Ground-state phase diagram of the Ising model on the maple-leaf lattice

The infinite maple-leaf lattice consists of the integer points (x, y) with x + 3y not divisible by 7, with metric R² = x² + xy + y². Each site has a spin σ = ±1, and H = Σ J σᵢσⱼ − Σ h σᵢ, counting each pair once, with couplings labelled by symmetry class.

class | R² | example | pairs per site
1 | 1 | (1,0) to (2,0) | 1
1′ | 1 | (1,0) to (0,1) | 1
1″ | 1 | (0,1) to (1,1) | 1/2

Bound the ground-state energy per site, E₀, for all real J₁, J₁′, J₁″ and h.

With spatial averages M = ⟨σ⟩ and C = ⟨σᵢσⱼ⟩, the energy per site is E = −hM + J₁C₁ + J₁′C₁′ + (1/2)J₁″C₁″. An inequality that holds in every state of a small cluster can be averaged over all the cluster's symmetry images. That makes it a linear constraint on these moments in any configuration, periodic or not. Below, a, b, c, … are the values on a cluster's sites, in order, and brackets give the classes of their pairs. A star marks the image under reversal of all spins.

On the pair a (0,1), b (1,1) [in class 1″], L₁ = ⟨(1−a)(1−b)⟩ = 1 − 2M + C₁″ ≥ 0.
On (1,0), (0,1) [in class 1′], L₂ = ⟨(1−a)(1−b)⟩ = 1 − 2M + C₁′ ≥ 0.
On (1,0), (2,0) [in class 1], L₃ = ⟨(1−a)(1−b)⟩ = 1 − 2M + C₁ ≥ 0.
On the equilateral triangle a (1,0), b (0,1), c (1,1) [ac in class 1; ab in 1′; bc in 1″], ⟨(b+c−a)²⟩ = 3 − 2C₁ − 2C₁′ + 2C₁″ ≥ 1, as the sum is odd, so L₄ = 1 − C₁ − C₁′ + C₁″ ≥ 0.
On the sites of L₄, (a+b−c)² ≥ 1 gives L₅ = 1 − C₁ + C₁′ − C₁″ ≥ 0.
On the sites of L₄, (a−b+c)² ≥ 1 gives L₆ = 1 + C₁ − C₁′ − C₁″ ≥ 0.
On the sites of L₄, (a+b+c)² ≥ 1 gives L₇ = 1 + C₁ + C₁′ + C₁″ ≥ 0.
On (1,0), (2,0), (1,1) [all pairs in class 1], (a+b+c)² ≥ 1 gives L₈ = 1 + 3C₁ ≥ 0.

These and their starred images enclose a polytope with 11 vertices, listed here up to reversal. As E is linear, its least value at a vertex bounds E₀ from below.

vertex | k with Lₖ = 0 | M | C₁ | C₁′ | C₁″ | E
I | 1, 2, 3, 4, 5, 6 | 1 | 1 | 1 | 1 | (2J₁ + 2J₁′ + J₁″ − 2h)/2
II | 2, 3, 5, 6, 8 | 1/3 | −1/3 | −1/3 | 1 | (3J₁″ − 2J₁ − 2J₁′ − 2h)/6
III | 1, 1*, 2, 2*, 4, 5, 7 | 0 | 1 | −1 | −1 | (2J₁ − 2J₁′ − J₁″)/2
IV | 1, 1*, 4, 7, 8 | 0 | −1/3 | 1/3 | −1 | (2J₁′ − 2J₁ − 3J₁″)/6
V | 2, 2*, 5, 7, 8 | 0 | −1/3 | −1 | 1/3 | (J₁″ − 2J₁ − 6J₁′)/6
VI | 1, 3, 4, 6, 8 | 1/3 | −1/3 | 1 | −1/3 | (6J₁′ − 2J₁ − J₁″ − 2h)/6
VII | 1, 2, 3, 7, 8 | 1/3 | −1/3 | −1/3 | −1/3 | (−2J₁ − 2J₁′ − J₁″ − 2h)/6

Periodic structures realize these:
I: σ = +1 everywhere.
II: σ = −1 only where 2x − y ≡ 3, 4 mod 7 (6-site cell).
III: σ = −1 only where 2x − y ≡ 3, 5, 6 mod 7 (6-site cell).
IV: σ = −1 only where 2x − y ≡ 1, 2, 3 mod 7 (6-site cell).
V: σ = −1 only where 2x − y ≡ 1, 2, 5, 6, 10, 11 mod 14 (12-site cell).
VI: σ = −1 only where x − 4y ≡ 1, 4, 5, 16, 17, 20 mod 21 (18-site cell).
VII: σ = −1 only where x − y ≡ 0 mod 3 (18-site cell).

As all 11 are realized, the bound is always exact. A realized vertex is a ground state wherever no adjacent vertex (in brackets) is lower, for example:
V: 2J₁′ + J₁″ ≥ h (II), 2J₁′ + J₁″ + h ≥ 0 (II*), 2J₁ ≥ J₁″ (III), 2J₁′ ≥ J₁″ + h (VII), 2J₁′ + h ≥ J₁″ (VII*).
VI: 2J₁ + J₁″ ≥ h (I), J₁″ ≥ 2J₁′ (II), h ≥ 2J₁′ + J₁″ (IV), h ≥ 0 (VI*), J₁′ ≤ 0 (VII).
VII: 2J₁ + 2J₁′ + J₁″ ≥ h (I), J₁″ ≥ 0 (II), 4J₁ + h ≥ 2J₁′ + J₁″ (III), 2J₁′ + h ≥ J₁″ (IV), J₁″ + h ≥ 2J₁′ (V), J₁′ ≥ 0 (VI).

The last table starts from the box in which each moment has its own range, and admits the Lₖ by cluster size. It counts the region's vertices and those that a structure realizes. The searches whose results were kept took under 0.01 s, with candidate clusters and inequalities already listed.

inequalities | vertices | realized | relative volume
none | 16 | 2 | 10.6
up to 2 sites | 9 | 3 | 2.64
up to 3 sites | 11 | 11 | 1.00